Frustrating spins 1 on a triply bridged pair of tetrahedra

All 8 sites have spin s = 1. H = Σ J Sᵢ·Sⱼ over 15 bonds:
J = 2 on 1–2, 1–3, 1–4, 2–7, 3–6, 4–5
J = −1 on 5–6, 5–7, 5–8, 6–7, 6–8, 7–8
J = x on 2–3, 2–4, 3–4
As x rises from 0, bound the first point x* at which the ground state's total spin changes.

Bounds are rounded outwards (lower ones down, upper ones up), and the intercepts and slopes of the states' lines are rounded up. Percentages come from the printed bounds.

Write H = A + xB. For x ≤ 0, Lieb–Mattis applies to the sublattices {1,5,6,7,8} and {2,3,4}, of spins 5×1 = 5 and 3×1 = 3, so S = 2. Let E be the lowest energy with S = 2, and F that of the other 8 sectors. Certified diagonalization (<0.1 s) gives, at x = 0:
S | multiplets | energy ≥ | slope ⟨B⟩ ≤
0 | 91 | −15.710 | 2.384
1 | 232 | −18.165 | 2.530
2 | 280 | −21.941 | 2.665
3 | 238 | −19.929 | 2.767
4 | 154 | −17.200 | 2.854
5 | 76 | −13.712 | 2.951
The 3 sectors left out have energy ≥ −9.445.

Split B into solvable pieces, with S(…) summing spins:
  0.5 S(2,3,4)² ≥ 0
Subtract the squares' s(s+1) terms, 1.5×2 = 3. So B ≥ −3. By Weyl, F ≥ −19.929 − 3x while E's state at x = 0 gives E ≤ −21.94 + 2.665x, so x* ≥ 2.011/5.665 ≥ 0.354.

E and F are concave, so they lie above their chords and below their states' lines ⟨A⟩ + x⟨B⟩. The spin holds while one of E's lines is under F's chords, and has changed once one of F's lines is under E's chords. A coarse scan first finds the spin changed at x = 2, so start there.
x = 2: E ≥ −17.578 with line −20 + 1.212x, and F ≥ −18.152 (S = 3) with line −16.924 − 0.613x.
  −21.94 + 2.665x minus F's chord is −2.011 at 0 and 1.542 at 2, so x* ≥ 2×2.011/3.553 ≥ 1.13.
  −16.924 − 0.613x minus E's chord is 5.017 at 0 and −0.572 at 2, so x* ≤ 2×5.017/5.589 ≤ 1.80.
x = 1.5: E ≥ −18.369 with line −21.214 + 1.898x, and F ≥ −17.882 (S = 3) with line −17.173 − 0.472x.
  [0, 1.5] is safe: at worst, at 1.5, −18.367 < −17.882.
  −21.214 + 1.898x minus F's chord is −0.485 at 1.5 and 0.734 at 2, so x* ≥ 1.5 + 0.5×0.485/1.219 ≥ 1.698.
  −17.173 − 0.472x minus E's chord is 0.488 at 1.5 and −0.539 at 2, so x* ≤ 1.5 + 0.5×0.488/1.027 ≤ 1.738.
x = 1.75: E ≥ −17.931 with line −20.719 + 1.595x, and F ≥ −18.008 (S = 3) with line −17.066 − 0.538x.
  −20.719 + 1.595x minus F's chord is −0.4445 at 1.5 and 0.08025 at 1.75, so x* ≥ 1.5 + 0.25×0.4445/0.52475 ≥ 1.7117.
  −17.066 − 0.538x minus E's chord is 0.496 at 1.5 and −0.0765 at 1.75, so x* ≤ 1.5 + 0.25×0.496/0.5725 ≤ 1.7166.

So 1.7117 ≤ x* ≤ 1.7166. The width is 0.29% of the lower end, and Weyl's bound reached 21% of that end. To first order in x, S = 0 would cross at (−15.71 + 21.941)/(2.665 − 2.384) ≈ 22.2. Classical spins start to cant near 1.11. Further diagonalization finds a ground state with S = 3 at x = 1.73, 2 and 3; S = 4 at x = 5; S = 3 at x = 10.